BC₂¹⁶⁺ as a scalene triangle: a lower bound from the local energy of a combination of Slater functions

An electron moves around these fixed nuclei, with positions (x, y, z) in bohr:
  1: charge 5 at (−0.54, 0.18, 0)
  2: charge 6 at (−0.1, −0.26, 0)
  3: charge 6 at (0.4, 0.16, 0)
E is the ground-state energy. In atomic units, without the constant repulsion between the nuclei, H = −∇²/2 + V, where V is the sum over the nuclei of −(charge)/(distance from the nucleus). Write Δ for ∇².
A variational calculation with many Gaussians gives E ≈ −36.421 (computed). The task is to prove a lower bound without a basis set.

Terms that are alike share a coefficient, and are written as sums:
  Σ is over all the nuclei
  Σ_B is over nucleus 2
  Σ_C is over nucleus 3
  Σ_K is over the pair (1, 2), 0.62 apart
  Σ_L is over the pair (2, 3), 0.65 apart
  Σ_M is over the pair (1, 3), 0.94 apart
  Σ_T is over the triple (1, 2, 3)
Inside a sum, a, b and d are the electron's distances from the first, second and third nucleus. So |∇a| = 1 and Δa = 2/a, and c = ∇a·∇b is the cosine of the angle between the directions to the two nuclei. Also r² = x² + y² + z².

For a positive function P, which may have cusps but no kink across a surface, the local energy of φ = P is
  W = Hφ/φ = V − ΔP/(2P).
For any state ψ, integration by parts gives ⟨ψ|H − W|ψ⟩ = ∫|∇ψ − ψ∇φ/φ|²/2 ≥ 0, so E ≥ inf W (Barta's inequality). If P is a linear combination of fixed functions, W ≥ a given bound is one linear constraint on the coefficients for each point, so the best bound comes from linear programs, and needs no integrals. Only a few constraints are active. Adding a multiple of f to P changes W at the rate ((V − W)f − Δf/2)/P. The sum of these rates, weighted by the active constraints' Lagrange multipliers, is the rate at which the best bound starts to change, so it gives the coefficient's sign. The exception is an f that outgrows P far away, as a negative coefficient would then make P negative. Limits are for ε → 0⁺. Where W diverges, the constraint is that its leading coefficient is not negative, and the rates are those of that coefficient. The rates use the printed coefficients. Multipliers and optimized values are only computed. The multipliers add up to 1, apart from those where W diverges, and negligible ones are left out. “Proved” means that P > 0 and W ≥ the bound were verified for all configurations by interval arithmetic on boxes, with 1/r as a coordinate far away, and with each pole bounded through its coefficient. Proved bounds are rounded down, and the gaps and their percentages come from the bounds and E as printed.

Far away, W tends to −k²/2 if P falls off as exp(−kr), so the bound can only approach E if k ≤ √(−2E) ≈ 8.53. Start with equal orbitals on all the nuclei, P = Σ(exp(−7.4a)). At a nucleus, W has a pole with coefficient 7.4/P minus the charge. For one nucleus of each kind:
  nucleus 1: P ≈ 1.011, coefficient 2.319
  nucleus 2: P ≈ 1.018, coefficient 1.269
  nucleus 3: P ≈ 1.009, coefficient 1.334
No pole is negative, and E ≥ −49.3 is proved, which leaves a gap of 13 to the computed E. W is lowest at (0.06, 0.03, 0), 0.33 from nucleus 2, which is constraint (1).

Each new term comes from a scan of simple ones, with exponents and constants sized from the variational calculation. Every candidate in turn is added, with all the coefficients roughly optimized, and is set aside if that fails or makes them very large. One of the rest is picked by how close its bound comes to the computed E, with a penalty for a long formula. The other candidates shown are sampled afterwards, favouring those that gain, but leaving out any that beat it or nearly tie. Pairs of the candidates shown are tried too, though some may be skipped. A pair is kept only if it looks clearly better than those tried that include the term picked and have no tiny coefficient. The search also tries dropping a term that it added earlier. These tries are reported only when they are adopted.

Round 1. About 120 candidates are tried for a term βf, including these:
  f = Σ_M(ab exp(−3.7a − 3.7b)), Δf = Σ_M((2a/b + 2b/a − 7.4a(2 + c) − 7.4b(2 + c) + 2c + 27.38ab(1 + c)) exp(−3.7a − 3.7b)). It outgrows P far away, so β ≥ 0.
  f = Σ_T((a + b + d) exp(−2.5a − 2.5b − 2.5d)).
  f = Σ_L(exp(−3.7a − 3.7b)), Δf = Σ_L((−7.4/a − 7.4/b + 27.38(1 + c)) exp(−3.7a − 3.7b)).
  f = Σ_L(b exp(−7.4a)), Δf = Σ_L((2/b − 14.8b/a + 54.76b − 14.8c) exp(−7.4a)). It outgrows P far away, so β ≥ 0.
  f = Σ_L(ab exp(−5a − 5b)), Δf = Σ_L((2a/b + 2b/a − 10a(2 + c) − 10b(2 + c) + 2c + 50ab(1 + c)) exp(−5a − 5b)).
With all the coefficients optimized again:
  f | rate at (1) | best β | bound
  Σ_M(ab exp(−3.7a − 3.7b)) | 0.60 | 23 | −44.2
  Σ_T((a + b + d) exp(−2.5a − 2.5b − 2.5d)) | 5.7 | 3.1 | −41.9
  Σ_L(exp(−3.7a − 3.7b)) | 11 | 4.5 | −47.2
  Σ_L(b exp(−7.4a)) | −4.1 | no gain (meaning under about 1% of what is left to gain)
  Σ_L(ab exp(−5a − 5b)) | 0.59 | 40 | −45.6
Keep Σ_T((a + b + d) exp(−2.5a − 2.5b − 2.5d)), so that P = Σ(exp(−7.4a)) + β Σ_T((a + b + d) exp(−2.5a − 2.5b − 2.5d)).
With β = 3, E ≥ −41.9 is proved, which leaves a gap of 5.5.
At the optimum, the active constraint is:
  (1) (−0.07, −0.11, 0), 0.15 from nucleus 2: multiplier 1

Round 2. About 120 candidates are tried for a term γf, including these:
  f = Σ_B(a exp(−10a)), Δf = Σ_B((2/a − 40 + 100a) exp(−10a)).
  f = Σ_L(exp(−5.92a − 1.48b)), Δf = Σ_L((−11.84/a − 2.96/b + 2.1904(17 + 8c)) exp(−5.92a − 1.48b)).
  f = Σ_B(exp(−7.4a)), Δf = Σ_B((54.76 − 14.8/a) exp(−7.4a)).
  f = Σ_M((b² − a²) exp(−10b)), Δf = Σ_M((20a²/b − 60b − 100a² + 40ac + 100b²) exp(−10b)).
With all the coefficients optimized again:
  f | rate at (1) | best γ | bound
  Σ_B(a exp(−10a)) | 1.3 | 0.55 | −41.2
  Σ_L(exp(−5.92a − 1.48b)) | 3.8 | 2.5 | −40.9
  Σ_B(exp(−7.4a)) | 2.2 | 0.93 | −40.8
  Σ_M((b² − a²) exp(−10b)) | 0.14 | no gain
Keep Σ_B(exp(−7.4a)), so that P = Σ(exp(−7.4a)) + β Σ_T((a + b + d) exp(−2.5a − 2.5b − 2.5d)) + γ Σ_B(exp(−7.4a)).
With γ = 0.9 and β = 6, E ≥ −40.9 is proved, which leaves a gap of 4.5.
At the optimum, the active constraints are:
  (1) (−0.063, −0.115, 0), 0.15 from nucleus 2: multiplier 0.58
  (2) (0.276, 0.045, 0), 0.17 from nucleus 3: multiplier 0.42

Round 3. About 120 candidates are tried for a term δf, including these:
  f = Σ_L(exp(−7.4b)/(0.2 + a)), Δf = Σ_L((−14.8/(b(0.2 + a)) + 54.76/(0.2 + a) − 2/(a(0.2 + a)²) + 14.8c/(0.2 + a)² + 2/(0.2 + a)³) exp(−7.4b)).
  f = Σ_L(exp(−3.7a − 3.7b)/(a + b)), Δf = Σ_L((−7.4/(a(a + b)) − 7.4/(b(a + b)) + 27.38(1 + c)/(a + b) − 2/(a(a + b)²) − 2/(b(a + b)²) + 14.8(1 + c)/(a + b)² + 4(1 + c)/(a + b)³) exp(−3.7a − 3.7b)).
  f = Σ_B(a³ exp(−7.4a)), Δf = Σ_B((12a − 59.2a² + 54.76a³) exp(−7.4a)). It outgrows P far away, so δ ≥ 0.
  f = Σ_M(ab exp(−5a − 5b)), Δf = Σ_M((2a/b + 2b/a − 10a(2 + c) − 10b(2 + c) + 2c + 50ab(1 + c)) exp(−5a − 5b)).
With all the coefficients optimized again:
  f | rates at (1), (2) | weighted sum | best δ | bound
  Σ_L(exp(−7.4b)/(0.2 + a)) | −0.38, 11 | 4.4 | 0.65 | −40.1
  Σ_L(exp(−3.7a − 3.7b)/(a + b)) | 1.9, 7.0 | 4.0 | 0.43 | −40.4
  Σ_B(a³ exp(−7.4a)) | −0.13, −0.028 | −0.087 | no gain
  Σ_M(ab exp(−5a − 5b)) | −0.012, −0.0093 | −0.011 | −120 | −40.0
Keep Σ_M(ab exp(−5a − 5b)), so that P = Σ(exp(−7.4a)) + β Σ_T((a + b + d) exp(−2.5a − 2.5b − 2.5d)) + γ Σ_B(exp(−7.4a)) + δ Σ_M(ab exp(−5a − 5b)).
With δ = −120, γ = 1.3 and β = 12, E ≥ −40.1 is proved, which leaves a gap of 3.7.
At the optimum, the active constraints are:
  (1) (0.31, 0, 0), 0.18 from nucleus 3: multiplier 0.52
  (2) (−0.09, −0.14, 0), 0.12 from nucleus 2: multiplier 0.44
  (3) (−0.01, 0.42, 0), 0.49 from nucleus 3: multiplier 0.04

Round 4. So far k = 7.4. Try other values in P = Σ(exp(−ka)) + β Σ_T((a + b + d) exp(−ka/3 − kb/3 − kd/3)) + γ Σ_B(exp(−ka)) + δ Σ_M(ab exp(−5a − 5b)), with k/3 rounded up to two digits, optimizing the coefficients for each:
  k = 6.1: −45.0
  k = 6.8: −41.1
  k = 7.4: −40.0
  k = 8: −39.8
  k = 8.5: −40.5
Keep k = 8, so that P = Σ(exp(−8a)) + β Σ_T((a + b + d) exp(−2.7a − 2.7b − 2.7d)) + γ Σ_B(exp(−8a)) + δ Σ_M(ab exp(−5a − 5b)).
With δ = −80, γ = 0.8 and β = 14, E ≥ −39.9 is proved, which leaves a gap of 3.5.
At the optimum, the active constraints are:
  (1) (0.39, −0.04, 0), 0.20 from nucleus 3: multiplier 0.58
  (2) (−0.04, −0.15, 0), 0.13 from nucleus 2: multiplier 0.38
  (3) (0.24, 0.51, 0), 0.38 from nucleus 3: multiplier 0.04

Round 5. About 120 candidates are tried for a term ηf, including these:
  f = Σ_L(exp(−4a − 4b)), Δf = Σ_L((−8/a − 8/b + 32 + 32c) exp(−4a − 4b)).
  f = Σ_C(a exp(−10a)), Δf = Σ_C((2/a − 40 + 100a) exp(−10a)).
  f = Σ_L(exp(−8a − 4b)), Δf = Σ_L((−16/a − 8/b + 80 + 64c) exp(−8a − 4b)).
  f = Σ_M(ab exp(−4a − 4b)), Δf = Σ_M((2a/b + 2b/a − 8a(2 + c) − 8b(2 + c) + 2c + 32ab(1 + c)) exp(−4a − 4b)). It outgrows P far away, so η ≥ 0.
  f = z² exp(−10√(0.2 + r²)), Δf = (2 + 100r²z²/(0.2 + r²) + 10r²z²/((0.2 + r²)√(0.2 + r²)) − 70z²/√(0.2 + r²)) exp(−10√(0.2 + r²)).
With all the coefficients optimized again:
  f | rates at (1), (2), (3) | weighted sum | best η | bound
  Σ_L(exp(−4a − 4b)) | 1.5, 0.60, −0.034 | 1.1 | 0.63 | −39.5
  Σ_C(a exp(−10a)) | 1.2, −0.092, 0.50 | 0.68 | 1.2 | −39.4
  Σ_L(exp(−8a − 4b)) | 0.041, 1.2, −0.076 | 0.48 | 0.28 | −39.8
  Σ_M(ab exp(−4a − 4b)) | 0.0011, −0.057, 0.40 | −0.0050 | no gain
  z² exp(−10√(0.2 + r²)) | −0.0062, −0.0075, −0.0074 | −0.0067 | −80 | −39.3
Keep z² exp(−10√(0.2 + r²)), so that P = Σ(exp(−8a)) + β Σ_T((a + b + d) exp(−2.7a − 2.7b − 2.7d)) + γ Σ_B(exp(−8a)) + δ Σ_M(ab exp(−5a − 5b)) + ηz² exp(−10√(0.2 + r²)).
With η = −80, δ = −70, γ = 0.7 and β = 13, E ≥ −39.4 is proved, which leaves a gap of 3.0.

Round 6. About 120 candidates are tried for a term ζf, including these:
  f = Σ_C(a exp(−10a)).
  f = Σ_K(b exp(−8a)), Δf = Σ_K((2/b − 16b/a + 64b − 16c) exp(−8a)). It outgrows P far away, so ζ ≥ 0.
  f = Σ_B(a² exp(−20a)), Δf = Σ_B((6 − 120a + 400a²) exp(−20a)).
  f = Σ_L(a² exp(−8b)), Δf = Σ_L((6 − 16a²/b + 64a² − 32ac) exp(−8b)). It outgrows P far away, so ζ ≥ 0.
  f = Σ_L((a + b) exp(−4a − 4b)), Δf = Σ_L((2/a + 2/b − 32 − 8a/b − 8b/a + 32a + 32b − 16c + 32ac + 32bc) exp(−4a − 4b)). It outgrows P far away, so ζ ≥ 0.
  f = Σ_K(b² exp(−8a)), Δf = Σ_K((6 − 16b²/a + 64b² − 32bc) exp(−8a)). It outgrows P far away, so ζ ≥ 0.
  f = Σ_K((a − b)² exp(−4a − 4b)), Δf = Σ_K((4(a − b)/a − 8(a − b)²/a − 4(a − b)/b − 8(a − b)²/b + 4(1 − c) + 32(1 + c)(a − b)²) exp(−4a − 4b)).
With all the coefficients optimized again:
  f | best ζ | bound
  Σ_C(a exp(−10a)) | 1.2 | −38.76
  Σ_K(b exp(−8a)) | no gain
  Σ_B(a² exp(−20a)) | 12 | −39.05
  Σ_L(a² exp(−8b)) | no gain
  Σ_L((a + b) exp(−4a − 4b)) | 1.8 | −38.98
  Σ_K(b² exp(−8a)) | no gain
  Σ_K((a − b)² exp(−4a − 4b)) | 3.8 | −39.15
Keep Σ_C(a exp(−10a)), so that P = Σ(exp(−8a)) + β Σ_T((a + b + d) exp(−2.7a − 2.7b − 2.7d)) + γ Σ_B(exp(−8a)) + δ Σ_M(ab exp(−5a − 5b)) + ηz² exp(−10√(0.2 + r²)) + ζ Σ_C(a exp(−10a)).
With ζ = 1.2, η = −120, δ = −120, γ = 1.9 and β = 20.38, E ≥ −38.9 is proved, which leaves a gap of 2.5.
At the optimum, the active constraints are:
  (1) (0.01, −0.17, 0), 0.14 from nucleus 2: multiplier 0.7
  (2) (0.41, −0.01, 0), 0.17 from nucleus 3: multiplier 0.16
  (3) (0.11, 0.08, 0.4), 0.50 from nucleus 3: multiplier 0.08
  (4) (0.26, 0.54, 0), 0.40 from nucleus 3: multiplier 0.06
  (5) (0.4 + ε, 0.16, 0), on nucleus 3: the coefficient of 1/ε in W, multiplier 0.2

Round 7. About 120 candidates are tried for a term κf, including these:
  f = exp(−8√(0.2 + r²)), Δf = (64r²/(0.2 + r²) + 8r²/((0.2 + r²)√(0.2 + r²)) − 24/√(0.2 + r²)) exp(−8√(0.2 + r²)).
  f = Σ_B(a² exp(−20a)).
  f = Σ_B(a exp(−10a)).
With all the coefficients optimized again:
  f | rates at (1), (2), (3), (4), (5) | weighted sum | best κ | bound
  exp(−8√(0.2 + r²)) | −0.039, −0.13, 0.40, 0.080, −0.029 | −0.017 | no gain
  Σ_B(a² exp(−20a)) | 0.037, −0.00072, −0.0019, −0.000021, −0.0000037 | 0.026 | 24 | −38.17
  Σ_B(a exp(−10a)) | 0.39, −0.097, −0.082, −0.021, −0.0039 | 0.25 | 1.9 | −38.40
Keep Σ_B(a² exp(−20a)), so that P = Σ(exp(−8a)) + β Σ_T((a + b + d) exp(−2.7a − 2.7b − 2.7d)) + γ Σ_B(exp(−8a)) + δ Σ_M(ab exp(−5a − 5b)) + ηz² exp(−10√(0.2 + r²)) + ζ Σ_C(a exp(−10a)) + κ Σ_B(a² exp(−20a)).
With κ = 24, ζ = 1.27, η = −96, δ = −90, γ = 1.13 and β = 16.8, E ≥ −38.2 is proved, which leaves a gap of 1.8.

So far, P = Σ(exp(−8a)) + 16.8 Σ_T((a + b + d) exp(−2.7a − 2.7b − 2.7d)) + 1.13 Σ_B(exp(−8a)) − 90 Σ_M(ab exp(−5a − 5b)) − 96z² exp(−10√(0.2 + r²)) + 1.27 Σ_C(a exp(−10a)) + 24 Σ_B(a² exp(−20a))
gives E ≥ −38.2. The gap is 4.9% of the binding energy, −E.

The search went further. Those steps are left out, as each gained little or was not proved, but they did lead to a better bound. The best one proved is E ≥ −38, which leaves a gap of 1.6, and comes from
  P = Σ(exp(−8a)) + 17.08 Σ_T((a + b + d) exp(−2.7a − 2.7b − 2.7d)) + 1.1 Σ_B(exp(−8a)) − 83 Σ_M(ab exp(−5a − 5b)) − 98z² exp(−10√(0.2 + r²)) + 1.25 Σ_C(a exp(−10a)) + 22 Σ_B(a² exp(−20a)) − 2.6 Σ_M(exp(−4a − 4b)/(a + b)).